Density-matrix bounds for chlorine peroxide (ClOOCl) as it twists about O1–O2, (6e, 6o)

The model geometry is C2, with these bond lengths in Å: Cl1–O1, Cl2–O2 1.78; O1–O2 1.31. Angle: Cl1–O1–O2 112°. Dihedral: Cl1–O1–O2–Cl2 −83°. From there the two halves turn rigidly about O1–O2, until the dihedral Cl1–O1–O2–Cl2 is θ = 0°, 30°, 60°, 90°, 120°, 150° and 180°. At each point H is the Coulomb Hamiltonian of 6 electrons in the 6 natural orbitals of a ¹A CASSCF/cc-pVDZ solution, with 22 inner orbitals (11 a, 11 b) kept full. This finite model is defined by its integrals in double precision, and its lower bounds say nothing about the continuum.

Orbitals at 90° (C2 labels; main atomic weights):
1 (a): σ(O1–O2); O 2p 97%
2 (a): σ(Cl–O); O 2p 57%, Cl 3p 42%
3 (b): σ(Cl–O); O 2p 54%, Cl 3p 44%
4 (b), 5 (a): σ*(Cl–O); Cl 3p 50%, O 2p 39%
6 (b): σ*(O1–O2); O 2p 81%, O 2s 11%

E(θ) is H's lowest singlet eigenvalue, in millihartree (mEh) from −1068.470 hartree. The correlation energy will mean its depth below the restricted Hartree–Fock solution of H that is reached from Φ, the closed-shell determinant of these orbitals with most weight in that state. How do the lower bounds hold up along this path, and do MP2 or coupled cluster fall below them?

Energy bounds are rounded outwards (lower ones down, upper ones up), and MP2, CCSD and CCSD(T) energies towards E. The bounds' gaps, and the percentages that follow, come from the printed numbers.

⟨H⟩ is linear in the one- and two-electron density matrices (the moments), so its minimum under conditions that every state obeys is a lower bound, here certified in interval arithmetic. The minimizing moments are called the optimum. With annihilators a, occupations n = a†a and their total N, ⟨B†B⟩ ≥ 0 for any linear combination B of monomials aa (D), a†a† (Q) or a†a (G). For aaa (T1) or a†aa (T2), the three-electron terms cancel in ⟨B†B + BB†⟩ ≥ 0. The moments are spin-invariant, and obey the sum rules ⟨X(N − 6)⟩ = ⟨XS_z⟩ = 0 for X = 1 or a†a.

Full CI gives the trial state Ψ (¹A), which is numerically exact, so the gaps below are the lower bounds' own slack.
θ | natural occupations | weight of Φ | correlation energy | E ≤
0° | 1.96 1.93 1.92 0.08 0.08 0.04 | 0.91 | 129 | −84.806
30° | 1.96 1.93 1.92 0.08 0.08 0.04 | 0.90 | 130 | −102.948
60° | 1.96 1.92 1.92 0.08 0.08 0.04 | 0.90 | 131 | −125.452
90° | 1.96 1.92 1.92 0.08 0.08 0.04 | 0.90 | 131 | −131.163
120° | 1.96 1.92 1.92 0.09 0.08 0.04 | 0.90 | 131 | −125.352
150° | 1.96 1.93 1.91 0.08 0.08 0.04 | 0.90 | 131 | −114.984
180° | 1.96 1.93 1.91 0.08 0.08 0.04 | 0.90 | 130 | −109.421

Lower bounds, with each gap as a share of the correlation energy:
θ | DQ | DQG | DQG+T1 | DQG+T1+T2
0° | −602 (401%) | −93.82 (7.0%) | −87.61 (2.2%) | −85.436 (0.49%)
30° | −601 (383%) | −110.87 (6.1%) | −105.51 (2.0%) | −103.548 (0.46%)
60° | −598 (361%) | −132.22 (5.2%) | −127.72 (1.7%) | −126.007 (0.42%)
90° | −590 (350%) | −137.54 (4.9%) | −133.33 (1.7%) | −131.679 (0.39%)
120° | −583 (349%) | −132.06 (5.1%) | −127.51 (1.6%) | −125.846 (0.38%)
150° | −587 (360%) | −123.18 (6.3%) | −117.42 (1.9%) | −115.512 (0.40%)
180° | −594 (373%) | −119.00 (7.4%) | −112.10 (2.1%) | −109.981 (0.43%)
mean seconds | 0.02 | 0.04 | 0.08 | 0.4

Next is the DQG optimum, uncertified. An eigenvalue is the least value of a condition's mean square over B with coefficients of norm 1 (– if above −10⁻⁵).
θ | DQG gap | largest difference from Ψ's occupations | T1 eigenvalue | T2 eigenvalue | gap closed by T1
0° | 9.014 | 0.012 | −0.0094 | −0.013 | 69%
30° | 7.922 | 0.0088 | −0.0077 | −0.011 | 68%
60° | 6.768 | 0.0064 | −0.0066 | −0.011 | 66%
90° | 6.377 | 0.0061 | −0.0063 | −0.011 | 66%
120° | 6.708 | 0.0068 | −0.0065 | −0.010 | 68%
150° | 8.196 | 0.010 | −0.0078 | −0.011 | 70%
180° | 9.579 | 0.013 | −0.010 | −0.015 | 72%

At 0°, Ψ has the leading weights |222000⟩ 0.905, |211110⟩ 0.031, |220020⟩ 0.012 (digits are occupations of that point's natural orbitals, in order). The DQG optimum violates T1, for example on orbitals 1 [σ(O1–O2)] and 2, 3, 4 [mixed]. Take B₁ = a₄↑a₃↑a₁↑ and B₂ = a₄↑a₃↑a₂↑ (braces are anticommutators).
rounded mean of | Ψ | DQG
{B₁†, B₁} = n₁↑n₃↑n₄↑ + (1−n₁↑)(1−n₃↑)(1−n₄↑) = 1 − n₁↑ − n₃↑ − n₄↑ + n₁↑n₃↑ + n₁↑n₄↑ + n₃↑n₄↑ | 0.0120 | 0.0087
{B₂†, B₂} = n₂↑n₃↑n₄↑ + (1−n₂↑)(1−n₃↑)(1−n₄↑) | 0.0029 | 0.0017
{B₁†, B₂} = [n₃↑n₄↑ − (1−n₃↑)(1−n₄↑)]a†₁↑a₂↑ = −(1 − n₃↑ − n₄↑)a†₁↑a₂↑ | 0.0043 | 0.0076
In the last column the cross term's size exceeds the Cauchy–Schwarz limit √(0.0087×0.0017) = 0.0038. For B = B₁ − B₂, ⟨B†B + BB†⟩ = 0.0087 + 0.0017 − 2×0.0076 = −0.0048, against 0.0063 in Ψ. Alone, this 2×2 block, the better of two tried, gives E ≥ −93.67, closing 1.7% of the gap.

At 90°, Ψ has the leading weights |222000⟩ 0.901, |211110⟩ 0.035, |022002⟩ 0.013. The DQG optimum violates T2, for example on orbitals 1 [σ(O1–O2)], 2 [σ(Cl–O)], 4 [σ*(Cl–O)] and 6 [σ*(O1–O2)]. Take B₁ = a†₂↓a₄↑a₁↑ and B₂ = a†₁↓a₆↑a₁↑.
rounded mean of | Ψ | DQG
{B₁†, B₁} = n₁↑(1−n₂↓)n₄↑ + (1−n₁↑)n₂↓(1−n₄↑) = n₂↓ − n₁↑n₂↓ + n₁↑n₄↑ − n₂↓n₄↑ | 0.0354 | 0.0273
{B₂†, B₂} = n₁↑(1−n₁↓)n₆↑ + (1−n₁↑)n₁↓(1−n₆↑) | 0.0014 | 0.0004
{B₁†, B₂} = −[n₁↑ + (1−n₁↑)]a†₁↓a†₄↑a₆↑a₂↓ = −a†₁↓a†₄↑a₆↑a₂↓ | 0.0053 | 0.0112
In the last column the cross term's size exceeds the Cauchy–Schwarz limit √(0.0273×0.0004) = 0.0033. For B = B₁ − 2B₂, ⟨B†B + BB†⟩ = 0.0273 + 4×0.0004 − 4×0.0112 = −0.0159, against 0.0198 in Ψ. Alone, this 2×2 block gives E ≥ −137.19, closing 5.5% of the gap.

That optimum also violates T1, for example on orbitals 1 [σ(O1–O2)], 2 [σ(Cl–O)], 4 [σ*(Cl–O)] and 6 [σ*(O1–O2)]. Take B₁ = a₆↓a₆↑a₂↑ and B₂ = a₆↑a₄↓a₁↑.
rounded mean of | Ψ | DQG
{B₁†, B₁} = n₂↑n₆↑n₆↓ + (1−n₂↑)(1−n₆↑)(1−n₆↓) = 1 − n₂↑ − n₆↑ − n₆↓ + n₂↑n₆↑ + n₂↑n₆↓ + n₆↑n₆↓ | 0.0501 | 0.0455
{B₂†, B₂} = n₁↑n₄↓n₆↑ + (1−n₁↑)(1−n₄↓)(1−n₆↑) | 0.0023 | 0.0003
{B₁†, B₂} = −[n₆↑ + (1−n₆↑)]a†₂↑a†₆↓a₄↓a₁↑ = −a†₂↑a†₆↓a₄↓a₁↑ | 0.0053 | 0.0112
In the last column the cross term's size exceeds the Cauchy–Schwarz limit √(0.0455×0.0003) = 0.0037. For B = B₁ − 3B₂, ⟨B†B + BB†⟩ = 0.0455 + 9×0.0003 − 6×0.0112 = −0.0190, against 0.0390 in Ψ. Alone, this 2×2 block gives E ≥ −137.46, closing 1.3% of the gap.

At 180°, where the DQG gap is largest in mEh, Ψ has the leading weights |222000⟩ 0.902, |211110⟩ 0.033, |220200⟩ 0.014. The DQG optimum violates T1, for example on orbitals 2, 3 [mixed] and 4, 5 [σ*(Cl–O)]. Take B₁ = a₄↑a₂↓a₂↑ and B₂ = a₅↑a₃↓a₂↑.
rounded mean of | Ψ | DQG
{B₁†, B₁} = n₂↑n₂↓n₄↑ + (1−n₂↑)(1−n₂↓)(1−n₄↑) = 1 − n₂↑ − n₂↓ − n₄↑ + n₂↑n₂↓ + n₂↑n₄↑ + n₂↓n₄↑ | 0.0230 | 0.0269
{B₂†, B₂} = n₂↑n₃↓n₅↑ + (1−n₂↑)(1−n₃↓)(1−n₅↑) | 0.0205 | 0.0156
{B₁†, B₂} = [n₂↑ + (1−n₂↑)]a†₂↓a†₄↑a₅↑a₃↓ = a†₂↓a†₄↑a₅↑a₃↓ | 0.0198 | 0.0235
In the last column the cross term's size exceeds the Cauchy–Schwarz limit √(0.0269×0.0156) = 0.0205. For B = B₁ − B₂, ⟨B†B + BB†⟩ = 0.0269 + 0.0156 − 2×0.0235 = −0.0045, against 0.0039 in Ψ. Alone, this 2×2 block gives E ≥ −118.88, closing 1.3% of the gap.

That optimum also violates T2, for example on orbitals 2, 3 [mixed] and 4, 5 [σ*(Cl–O)]. Take B₁ = a†₄↓a₅↑a₃↑ and B₂ = a†₄↓a₄↑a₂↑.
rounded mean of | Ψ | DQG
{B₁†, B₁} = n₃↑(1−n₄↓)n₅↑ + (1−n₃↑)n₄↓(1−n₅↑) = n₄↓ − n₃↑n₄↓ + n₃↑n₅↑ − n₄↓n₅↑ | 0.0243 | 0.0299
{B₂†, B₂} = n₂↑n₄↑(1−n₄↓) + (1−n₂↑)(1−n₄↑)n₄↓ | 0.0160 | 0.0064
{B₁†, B₂} = [(1−n₄↓) + n₄↓]a†₃↑a†₅↑a₄↑a₂↑ = a†₃↑a†₅↑a₄↑a₂↑ | 0.0178 | 0.0177
In the last column the cross term's size exceeds the Cauchy–Schwarz limit √(0.0299×0.0064) = 0.0138. For B = B₁ − 2B₂, ⟨B†B + BB†⟩ = 0.0299 + 4×0.0064 − 4×0.0177 = −0.0153, against 0.0171 in Ψ. Alone, this 2×2 block gives E ≥ −118.89, closing 1.1% of the gap.

MP2, CCSD (iterated from the CISD amplitudes) and CCSD(T) are floating-point values for the same H, on the restricted Hartree–Fock solution that Φ relaxes to.
θ | HOMO–LUMO gap (hartree) | MP2 | CCSD | CCSD(T)
0° | 0.69 | −50.0 | −83.74 | −84.24
30° | 0.71 | −67.4 | −101.98 | −102.41
60° | 0.75 | −88.8 | −124.63 | −124.97
90° | 0.78 | −93.9 | −130.44 | −130.72
120° | 0.74 | −87.9 | −124.63 | −124.92
150° | 0.69 | −78.0 | −114.18 | −114.52
180° | 0.67 | −72.9 | −108.56 | −108.94
All the values shown lie above the upper bounds, and so above E.

One point's lower bound and another's upper bound enclose E(0°) − E(90°), which the trial energies put at 46.357.
conditions | at least | at most | width over that
DQG | −93.82 − (−131.163) = 37.343 | −84.806 − (−137.54) = 52.734 | 33%
DQG+T1 | −87.61 − (−131.163) = 43.553 | −84.806 − (−133.33) = 48.524 | 11%
DQG+T1+T2 | −85.436 − (−131.163) = 45.727 | −84.806 − (−131.679) = 46.873 | 2.5%
DQG+T1 proves that 90° is the lowest of these points in this orbital space, whereas DQG cannot rule out 60° or 120°.